Weighted clusters for the spin-1/2 XXZ model on a bond-depleted triangular lattice, J = (1, 1, 1, 1), Δ = 3

Spins 1/2 sit on an infinite triangular lattice with 2/9 of its bonds removed. Its 2D cell has six sites (A1 to A4, B1, B2), and B2(1,0) is B2 shifted by (1,0) cells. Each cell's 14 bonds form four symmetry classes:
class 1, J₁ = 1: A1–B2(1,0), A2–B2, A3–B1, A4–B1(−1,−1) (making three-site paths)
class 2, J₂ = 1: A1–A3, A1–A3(1,0), A2–A4, A2–A4(1,0) (making chains)
class 3, J₃ = 1: A1–A2, A3–A4(0,1) (making dimers)
class 4, J₄ = 1: A1–B1, A2–B1(0,−1), A3–B2, A4–B2 (making three-site paths)
H = Σ J (SˣᵢSˣⱼ + SʸᵢSʸⱼ + Δ SᶻᵢSᶻⱼ) counts each bond once, with Δ = 3 and ħ = 1. Bound the ground-state energy per site, e.

Bounds are rounded outwards (lower ones down, upper ones up), and a tiny safety margin can shift even round values. Unless stated otherwise, gaps and percentages come from the printed numbers.

Let t₁, t₂, t₃, t₄ be the means of ⟨SˣSˣ + SʸSʸ⟩ over each class and z₁, z₂, z₃, z₄ those of ⟨SᶻSᶻ⟩ over each class. Then e = (2/3)t₁ + (2/3)t₂ + (1/3)t₃ + (2/3)t₄ + 2z₁ + 2z₂ + z₃ + 2z₄. One bond splits by its total Sᶻ, with levels −1.25, −0.25, 0.75. Term by term, e ≥ −(7/3) × 1.25 > −2.9167.

Any state bounds e from above. These repeat a unit along the given cell vectors, perhaps with commuting or disjoint gates on top, so that interval arithmetic can evaluate them on the infinite lattice.
optimized unit | repeated by | e ≤
six unentangled spins | (1,0) (0,1) | −0.7777
six spins with 14 commuting gates exp(−iθSᶻSᶻ), one a bond, in local axes | (1,0) (0,1) | −0.8581
one 12-site cluster | (1,1) (1,−1) | −0.8963
one 12-site cluster joined by two 4-site gates | (1,1) (1,−1) | −0.9146

For Anderson's cluster bound, spread one cell's total couplings, 4 for t₁, 4 for t₂, 2 for t₃, 4 for t₄, 12 for z₁, 12 for z₂, 6 for z₃ and 12 for z₄, over the matching terms in a cluster, to make an operator W. Averaged over its symmetry copies, ⟨W⟩ = 6e in the ground state, so e ≥ λ/6 for its lowest eigenvalue λ. The weights can be tuned, and other terms added with weights that cancel over equivalent places, since neither changes that average. These are six of 50 clusters tried with tuned weights, each the best trade-off of bound and simplicity in its size range, except V, picked as a weaker contrast:
I, A1 with its five neighbours: A1, A3(1,0), B2(1,0), B1, A3, A2
II, A1 with its five neighbours and two further sites: A1, A3(1,0), B2(1,0), B1, A3, A2, A4(1,1), A2(0,1)
III, a class-3 bond with its eight neighbours: A1, A2, B2, B2(1,0), A4, A3(1,0), A3, A4(1,0), B1, B1(0,−1)
IV, a square with its eight neighbours: A1, A2, B2, A3, B1, A1(−1,0), A4, B2(1,0), A3(1,0), A4(1,0), B1(0,−1), A4(0,1)
V, a class-3 bond with its eight neighbours and two further sites: A1, A2, B2, B2(1,0), A4, A3(1,0), A3, A4(1,0), B1, B1(0,−1), A1(−1,0), A2(1,0)
VI, a class-3 bond with its eight neighbours and four further sites: A1, A2, B2, B2(1,0), A4, A3(1,0), A3, A4(1,0), B1, B1(0,−1), A1(−1,0), A2(1,0), A4(0,1), A3(1,−1)

The table has certified lower bounds on e, with the number of free weights in brackets. The gap is from a row's best bound to the best trial state's energy, relative to that energy's magnitude, 0.9146.
cluster | sites | bonds by class | equal weights | tuned weights | added pair terms | added four-site terms | gap | seconds
I | 6 | 2+2+1+2 | −1.2501 | −1.0238 (6) | −1.0131 (8) | none free | 11% | 0.2
II | 8 | 3+3+2+3 | −1.0925 | −1.0083 (14) | −0.9973 (24) | not run | 9.0% | 0.3
III | 10 | 4+4+1+6 | −1.2114 | −1.0076 (8) | −1.0068 (12) | not run | 10% | 0.7
IV | 12 | 5+5+2+6 | −1.1180 | −0.9859 (28) | −0.9821 (72) | not run | 7.4% | 8
V | 12 | 6+6+1+6 | −1.1434 | −0.9971 (12) | −0.9918 (22) | not run | 8.4% | 4
VI | 14 | 6+6+3+6 | −1.0602 | −0.9811 (14) | −0.9782 (32) | not run | 7.0% | 16
On VI, tuned weights close 54% of the gap from −1.0602 and added pair terms 2.0%.

Number the sites of III from 1 to 10. Each row's terms share its weight evenly.
for | terms | equal weight | mean in a ground state of that W | tuned weight
t₁ | 1–4, 2–3 | 2 | −0.101 | 3.2
t₁ | 7–9, 8–10 | 2 | −0.272 | 0.8
t₂ | 1–6, 2–5 | 2 | −0.129 | 2
t₂ | 1–7, 2–8 | 2 | −0.050 | 2
t₃ | 1–2 | 2 | −0.143 | 2
t₄ | 1–9, 2–10 | 4/3 | 0.016 | 3
t₄ | 3–5, 4–6 | 4/3 | 0.016 | 0.9
t₄ | 3–7, 4–8 | 4/3 | −0.096 | 0.1
z₁ | 1–4, 2–3 | 6 | −0.222 | 7
z₁ | 7–9, 8–10 | 6 | −0.243 | 5
z₂ | 1–6, 2–5 | 6 | −0.228 | 6.2
z₂ | 1–7, 2–8 | 6 | −0.184 | 5.8
z₃ | 1–2 | 6 | −0.224 | 6
z₄ | 1–9, 2–10 | 4 | 0.185 | 6.4
z₄ | 3–5, 4–6 | 4 | 0.222 | 5.3
z₄ | 3–7, 4–8 | 4 | −0.204 | 0.3
Equal weights let z₄ be −0.204 on 3–7 but 0.222 on the equivalent 3–5. Tuning gives these two terms the weights 0.15 and 2.7, and both means become −0.096 in a mixture of the tuned W's lowest states. For total Sᶻ = 0, 1, 2, 3, 4, W's lowest levels are −6.0471, −5.9699, −5.6918, −4.0482, −0.0686, and no other sector goes below the least of them. With these rounded weights, interval Cholesky factorization proves W ≥ −6.0471, so e ≥ −1.0079. The table's −1.0076 comes from a separate certificate, with the weights tuned to seven decimals.

That optimum still tells apart operators that the lattice makes equivalent. Added terms equalize the sets (a) and (b) in turn, each the best of up to four tried, using two of the four further free weights.
set | added terms | mean just before its turn | weight
(a) | SˣSˣ + SʸSʸ on 3–9, 4–10 | −0.044 | −0.18
(a) | SˣSˣ + SʸSʸ on 3–10, 4–9 | 0.042 | 0.18
(b) | SˣSˣ + SʸSʸ on 1–3, 2–4 | 0.083 | −0.12
(b) | SˣSˣ + SʸSʸ on 5–10, 6–9 | 0.116 | 0.12
The 16 earlier weights are now 3.27, 0.73, 2.08, 1.92, 2, 3.08, 0.84, 0.08, 7.03, 4.97, 6.19, 5.81, 6, 6.43, 5.34, 0.23. With this rounding, W ≥ −6.0411, so e ≥ −1.0069, a gain of 0.001. With unrounded weights, the two steps bring 50% and 50% of the gain. The table's −1.0068 comes from a separate certificate, with all twelve free weights tuned to seven decimals.

The best lower bound is the table's entry for VI with added pair terms, whose certificate isn't printed. So −0.9782 ≤ e ≤ −0.9146, which is 0.1369 to 0.2005 below the unentangled state's −0.7777. Diagonalizing 12 sites with periods (2,0) (0,1) gives an uncertified −0.9209.
uncertified mean | optimum of cluster VI | best trial state | difference × coefficient in e
t₁ | −0.1125 | −0.0679 | 0.0297
t₂ | −0.0512 | −0.0452 | 0.0040
t₃ | −0.2736 | −0.2577 | 0.0053
t₄ | −0.1601 | −0.0989 | 0.0408
z₁ | −0.0867 | −0.1074 | −0.0414
z₂ | −0.0341 | −0.0085 | 0.0512
z₃ | −0.1963 | −0.2150 | −0.0187
z₄ | −0.1166 | −0.1204 | −0.0076
The last column adds up to 0.0633, which differs from cluster VI's gap of 0.0636 owing to rounding.

Retuning cluster IV, without added terms, at other values of Δ gives these bounds, beside some of its uncertified means:
Δ | e ≥ | z₁ | z₂ | z₃ | z₄
0 | −0.4006 | −0.06 | −0.02 | −0.13 | −0.06
1 | −0.5664 | −0.08 | −0.03 | −0.15 | −0.10
2 | −0.7679 | −0.09 | −0.04 | −0.17 | −0.11
4 | −1.2134 | −0.10 | −0.03 | −0.21 | −0.11
5 | −1.4467 | −0.11 | −0.03 | −0.22 | −0.11
7 | −1.9237 | −0.11 | −0.03 | −0.23 | −0.11
Used as a trial state at another Δ, the original ground state has energy e + ((2/3)z₁ + (2/3)z₂ + (1/3)z₃ + (2/3)z₄)(Δ − 3), which can't be below that row's bound. Since e ≤ −0.9146, Δ = 7 gives (2/3)z₁ + (2/3)z₂ + (1/3)z₃ + (2/3)z₄ ≥ (−1.9237 + 0.9146)/4 ≥ −0.253 and Δ = 1 gives (2/3)z₁ + (2/3)z₂ + (1/3)z₃ + (2/3)z₄ ≤ (−0.5664 + 0.9146)/(−2) ≤ −0.174.